From DQG towards DQG+T1+T2, one inequality at a time: H₂BNCH₂ with B–N at 1.6 Å, (8e, 8o)

The model geometry is C2v, with these bond lengths in Å: C–N 1.25; B–N 1.36; C–H1, C–H2 1.10; B–H3, B–H4 1.20. Angles: C–N–B 180°, H1–C–N 122°, H3–B–N 119°. Dihedral: H1–C–B–H3 −90°. From there B–N is set to 1.6 Å, the pieces moving rigidly. H is the Coulomb Hamiltonian of 8 electrons in the 8 natural orbitals of a ¹A₁ CASSCF/cc-pVDZ solution, with 7 inner orbitals (5 a₁, 1 b₁, 1 b₂) kept full. This finite model is defined by its integrals in double precision, and its lower bounds say nothing about the continuum.

Orbitals (C2v labels; main atomic weights):
1 (a₁): σ(C–N); N 2s 45%, C 2p 33%
2 (a₁): σ(B–N); N 2p 49%, B 2p 23%
3 (b₁): π(B–N); N 2p 78%, B 2p 17%
4 (b₂): π(C–N); N 2p 55%, C 2p 44%
5 (b₂): π*(C–N); C 2p 53%, N 2p 44%
6 (b₁): π*(B–N); B 2p 49%, N 2p 17%, non-valence 28%
7 (a₁): σ*(B–N); B 2p 39%, N 2s 24%, B 2s 20%
8 (a₁): σ*(C–N); N 2p 30%, C 2p 28%, C 2s 24%

The determinant Φ with occupations |22220000⟩ lies at −119.2898 hartree. E is H's lowest singlet eigenvalue, in millihartree (mEh) from there, and −E will be called the correlation energy. Starting from the DQG lower bound, how much does each short violated inequality of type T1 or T2 buy?

Energy bounds are rounded outwards (lower ones down, upper ones up). The gaps and percentages that follow come from the printed numbers.

⟨H⟩ is linear in the one- and two-electron density matrices (the moments), so its minimum under conditions that every state obeys is a lower bound, here certified in interval arithmetic. The minimizing moments are called the optimum. With annihilators a, occupations n = a†a and their total N, ⟨B†B⟩ ≥ 0 for any linear combination B of monomials aa (D), a†a† (Q) or a†a (G). For aaa (T1) or a†aa (T2), the three-electron terms cancel in ⟨B†B + BB†⟩ ≥ 0. The moments are spin-invariant, and obey the sum rules ⟨X(N − 8)⟩ = ⟨XS_z⟩ = 0 for X = 1 or a†a.

Full CI (492 ¹A₁ functions) gives a state Ψ with the leading weights |22220000⟩ 0.930, |22202000⟩ 0.022, |22020200⟩ 0.0080, |21120110⟩ 0.0072, |22111100⟩ 0.0054, |12211001⟩ 0.0046 and occupations 1.982, 1.974, 1.963, 1.936, 0.065, 0.036, 0.025, 0.019. Ψ proves E ≤ −134.323 and is numerically exact, so a lower bound's gap to that is its own slack. DQG gives E ≥ −150.61, a gap of 12% of the correlation energy, and DQG+T1+T2 gives E ≥ −134.975 (0.49%, in 1.4 s). Each step below finds a few monomials that expose a violation in the last optimum, imposes the condition on all their combinations (a small block of its matrix), and minimizes again. Progress is given as a share of the way from DQG to DQG+T1+T2. Moments are uncertified, and those of the DQG optimum include the occupations 1.977, 1.970, 1.958, 1.927, 0.073, 0.042, 0.030, 0.022.

Step 1. The optimum violates T2 on orbitals 2 [σ(B–N)], 3 [π(B–N)], 7 [σ*(B–N)] and 8 [σ*(C–N)]. Take B₁ = a†₃↓a₈↑a₂↑ and B₂ = a†₃↓a₇↑a₂↑ (braces are anticommutators).
rounded mean of | Ψ | DQG
{B₁†, B₁} = n₂↑(1−n₃↓)n₈↑ + (1−n₂↑)n₃↓(1−n₈↑) = n₃↓ − n₂↑n₃↓ + n₂↑n₈↑ − n₃↓n₈↑ | 0.0069 | 0.0034
{B₂†, B₂} = n₂↑(1−n₃↓)n₇↑ + (1−n₂↑)n₃↓(1−n₇↑) | 0.0047 | 0.0017
{B₁†, B₂} = [n₂↑(1−n₃↓) − (1−n₂↑)n₃↓]a†₈↑a₇↑ = (n₂↑ − n₃↓)a†₈↑a₇↑ | 0.0033 | 0.0044
In the last column the cross term's size exceeds the Cauchy–Schwarz limit √(0.0034×0.0017) = 0.0024. For B = B₁ − B₂, ⟨B†B + BB†⟩ = 0.0034 + 0.0017 − 2×0.0044 = −0.0037, against 0.0050 in Ψ. Then E ≥ −150.53, up by 0.08, and 0.5% of the way.

Step 2. The optimum violates T1 on orbitals 1 [σ(C–N)], 4 [π(C–N)], 5 [π*(C–N)], 7 [σ*(B–N)] and 8 [σ*(C–N)]. Take B₁ = a₈↑a₇↑a₄↑ and B₂ = a₈↑a₅↑a₁↑.
rounded mean of | Ψ | after step 1
{B₁†, B₁} = n₄↑n₇↑n₈↑ + (1−n₄↑)(1−n₇↑)(1−n₈↑) = 1 − n₄↑ − n₇↑ − n₈↑ + n₄↑n₇↑ + n₄↑n₈↑ + n₇↑n₈↑ | 0.0290 | 0.0331
{B₂†, B₂} = n₁↑n₅↑n₈↑ + (1−n₁↑)(1−n₅↑)(1−n₈↑) | 0.0030 | 0.0002
{B₁†, B₂} = [n₈↑ + (1−n₈↑)]a†₄↑a†₇↑a₅↑a₁↑ = a†₄↑a†₇↑a₅↑a₁↑ | 0.0070 | 0.0085
In the last column the cross term's size exceeds the Cauchy–Schwarz limit √(0.0331×0.0002) = 0.0026. For B = B₁ − 3B₂, ⟨B†B + BB†⟩ = 0.0331 + 9×0.0002 − 6×0.0085 = −0.0161, against 0.0140 in Ψ. Then E ≥ −150.28, up by 0.25, and 2.1% of the way.

Step 3. The optimum violates T1 on orbitals 1 [σ(C–N)], 2 [σ(B–N)], 4 [π(C–N)] and 5 [π*(C–N)]. Take B₁ = a₅↑a₄↑a₂↑ and B₂ = a₅↑a₄↑a₁↑.
rounded mean of | Ψ | after step 2
{B₁†, B₁} = n₂↑n₄↑n₅↑ + (1−n₂↑)(1−n₄↑)(1−n₅↑) = 1 − n₂↑ − n₄↑ − n₅↑ + n₂↑n₄↑ + n₂↑n₅↑ + n₄↑n₅↑ | 0.0016 | 0.0006
{B₂†, B₂} = n₁↑n₄↑n₅↑ + (1−n₁↑)(1−n₄↑)(1−n₅↑) | 0.0011 | −0.0005
{B₁†, B₂} = [n₄↑n₅↑ − (1−n₄↑)(1−n₅↑)]a†₂↑a₁↑ = −(1 − n₄↑ − n₅↑)a†₂↑a₁↑ | −0.0004 | −0.0020
The last column's −0.0005 for B₂ is already impossible, and the cross term makes it worse. For B = B₁ + B₂, ⟨B†B + BB†⟩ = 0.0006 − 0.0005 − 2×0.0020 = −0.0039, against 0.0019 in Ψ. Then E ≥ −150.12, up by 0.16, and 3.1% of the way.

Step 4. The optimum violates T1 on orbitals 2 [σ(B–N)], 4 [π(C–N)], 5 [π*(C–N)], 7 [σ*(B–N)] and 8 [σ*(C–N)]. Take B₁ = a₈↑a₇↑a₄↑ and B₂ = a₇↑a₅↑a₂↑.
rounded mean of | Ψ | after step 3
{B₁†, B₁} = n₄↑n₇↑n₈↑ + (1−n₄↑)(1−n₇↑)(1−n₈↑) = 1 − n₄↑ − n₇↑ − n₈↑ + n₄↑n₇↑ + n₄↑n₈↑ + n₇↑n₈↑ | 0.0290 | 0.0318
{B₂†, B₂} = n₂↑n₅↑n₇↑ + (1−n₂↑)(1−n₅↑)(1−n₇↑) | 0.0034 | 0.0015
{B₁†, B₂} = −[n₇↑ + (1−n₇↑)]a†₄↑a†₈↑a₅↑a₂↑ = −a†₄↑a†₈↑a₅↑a₂↑ | 0.0078 | 0.0097
In the last column the cross term's size exceeds the Cauchy–Schwarz limit √(0.0318×0.0015) = 0.0069. For B = B₁ − 3B₂, ⟨B†B + BB†⟩ = 0.0318 + 9×0.0015 − 6×0.0097 = −0.0129, against 0.0128 in Ψ. Then E ≥ −150.08, up by 0.04, and 3.4% of the way.

Step 5. The optimum violates T1 on orbitals 1 [σ(C–N)], 2 [σ(B–N)], 4 [π(C–N)] and 5 [π*(C–N)]. Take B₁ = a₄↑a₂↓a₁↑ and B₂ = a₅↓a₅↑a₄↑.
rounded mean of | Ψ | after step 4
{B₁†, B₁} = n₁↑n₂↓n₄↑ + (1−n₁↑)(1−n₂↓)(1−n₄↑) = 1 − n₁↑ − n₂↓ − n₄↑ + n₁↑n₂↓ + n₁↑n₄↑ + n₂↓n₄↑ | 0.9503 | 0.9504
{B₂†, B₂} = n₄↑n₅↑n₅↓ + (1−n₄↑)(1−n₅↑)(1−n₅↓) | 0.0011 | −0.0002
{B₁†, B₂} = [n₄↑ + (1−n₄↑)]a†₁↑a†₂↓a₅↓a₅↑ = a†₁↑a†₂↓a₅↓a₅↑ | −0.0079 | −0.0314
The last column's −0.0002 for B₂ is already impossible, and the cross term makes it worse. For B = B₁ + 19B₂, ⟨B†B + BB†⟩ = 0.9504 − 361×0.0002 − 38×0.0314 = −0.3150, against 1.0472 in Ψ. Then E ≥ −150.06, up by 0.02, and 3.5% of the way.

Step 6. The optimum violates T1 on orbitals 2 [σ(B–N)], 4 [π(C–N)], 5 [π*(C–N)], 7 [σ*(B–N)] and 8 [σ*(C–N)]. Take B₁ = a₈↑a₇↑a₂↑ and B₂ = a₈↑a₅↑a₄↑.
rounded mean of | Ψ | after step 5
{B₁†, B₁} = n₂↑n₇↑n₈↑ + (1−n₂↑)(1−n₇↑)(1−n₈↑) = 1 − n₂↑ − n₇↑ − n₈↑ + n₂↑n₇↑ + n₂↑n₈↑ + n₇↑n₈↑ | 0.0012 | 0.0001
{B₂†, B₂} = n₄↑n₅↑n₈↑ + (1−n₄↑)(1−n₅↑)(1−n₈↑) | 0.0012 | −0.0003
{B₁†, B₂} = [n₈↑ + (1−n₈↑)]a†₂↑a†₇↑a₅↑a₄↑ = a†₂↑a†₇↑a₅↑a₄↑ | 0.0005 | 0.0012
The last column's −0.0003 for B₂ is already impossible, and the cross term makes it worse. For B = B₁ − B₂, ⟨B†B + BB†⟩ = 0.0001 − 0.0003 − 2×0.0012 = −0.0026, against 0.0014 in Ψ. Then E ≥ −149.86, up by 0.20, and 4.8% of the way.

Step 7. The optimum violates T2 on orbitals 1 [σ(C–N)], 2 [σ(B–N)], 6 [π*(B–N)], 7 [σ*(B–N)] and 8 [σ*(C–N)]. Take B₁ = a†₆↓a₈↑a₁↑ and B₂ = a†₆↓a₇↑a₂↑.
rounded mean of | Ψ | after step 6
{B₁†, B₁} = n₁↑(1−n₆↓)n₈↑ + (1−n₁↑)n₆↓(1−n₈↑) = n₆↓ − n₁↑n₆↓ + n₁↑n₈↑ − n₆↓n₈↑ | 0.0041 | 0.0052
{B₂†, B₂} = n₂↑(1−n₆↓)n₇↑ + (1−n₂↑)n₆↓(1−n₇↑) | 0.0036 | 0.0000
{B₁†, B₂} = [(1−n₆↓) + n₆↓]a†₁↑a†₈↑a₇↑a₂↑ = a†₁↑a†₈↑a₇↑a₂↑ | 0.0024 | 0.0028
In the last column B₂ has a mean square of about zero, which by Cauchy–Schwarz leaves no room for such a cross term. For B = B₁ − 2B₂, ⟨B†B + BB†⟩ = 0.0052 + 4×0.0000 − 4×0.0028 = −0.0060, against 0.0089 in Ψ. Then E ≥ −149.81, up by 0.05, and 5.1% of the way.

Step 8. The optimum violates T1 on orbitals 3 [π(B–N)], 4 [π(C–N)], 5 [π*(C–N)] and 6 [π*(B–N)]. Take B₁ = a₆↑a₄↓a₄↑, B₂ = a₅↑a₄↓a₃↑ and B₃ = a₅↑a₄↑a₃↓.
rounded mean of | Ψ | after step 7
{B₁†, B₁} = n₄↑n₄↓n₆↑ + (1−n₄↑)(1−n₄↓)(1−n₆↑) = 1 − n₄↑ − n₄↓ − n₆↑ + n₄↑n₄↓ + n₄↑n₆↑ + n₄↓n₆↑ | 0.0370 | 0.0414
{B₂†, B₂} = n₃↑n₄↓n₅↑ + (1−n₃↑)(1−n₄↓)(1−n₅↑) | 0.0091 | 0.0063
{B₃†, B₃} = n₃↓n₄↑n₅↑ + (1−n₃↓)(1−n₄↑)(1−n₅↑) | 0.0024 | 0.0015
{B₁†, B₂} = [n₄↓ + (1−n₄↓)]a†₄↑a†₆↑a₅↑a₃↑ = a†₄↑a†₆↑a₅↑a₃↑ | −0.0141 | −0.0156
{B₁†, B₃} = −[n₄↑ + (1−n₄↑)]a†₄↓a†₆↑a₅↑a₃↓ = −a†₄↓a†₆↑a₅↑a₃↓ | 0.0056 | 0.0079
{B₂†, B₃} = [n₅↑ + (1−n₅↑)]a†₃↑a†₄↓a₄↑a₃↓ = a†₃↑a†₄↓a₄↑a₃↓ | −0.0017 | −0.0005
For B = B₁ + 2B₂ − 2B₃, the last column gives ⟨B†B + BB†⟩ = 0.0414 + 4×0.0063 + 4×0.0015 − 4×0.0156 − 4×0.0079 + 8×0.0005 = −0.0174, against 0.0178 in Ψ. Then E ≥ −149.79, up by 0.02, and 5.2% of the way.

Some later steps, taken in the same way:
step | type | the block's lowest eigenvalue | E ≥ | of the way | gap over −E
10 | T1 | −0.00097 | −149.64 | 6.2% | 11%
15 | T1 | −0.0014 | −149.33 | 8.2% | 11%
20 | T1 | −0.00074 | −149.01 | 10% | 11%
30 | T1 | −0.00063 | −148.45 | 14% | 11%
40 | T1 | −0.00044 | −148.08 | 16% | 10%

At step 10, withdrawing the block of step 1, 2, 3, 4, 5, 6, 7 or 8 would cost 0.03, 0.31, 0.22, 0.21, 0.02, 0.23, 0.04 or 0.05 mEh. After step 40, the whole matrices still have an eigenvalue of −0.0054 in T1 and −0.0088 in T2.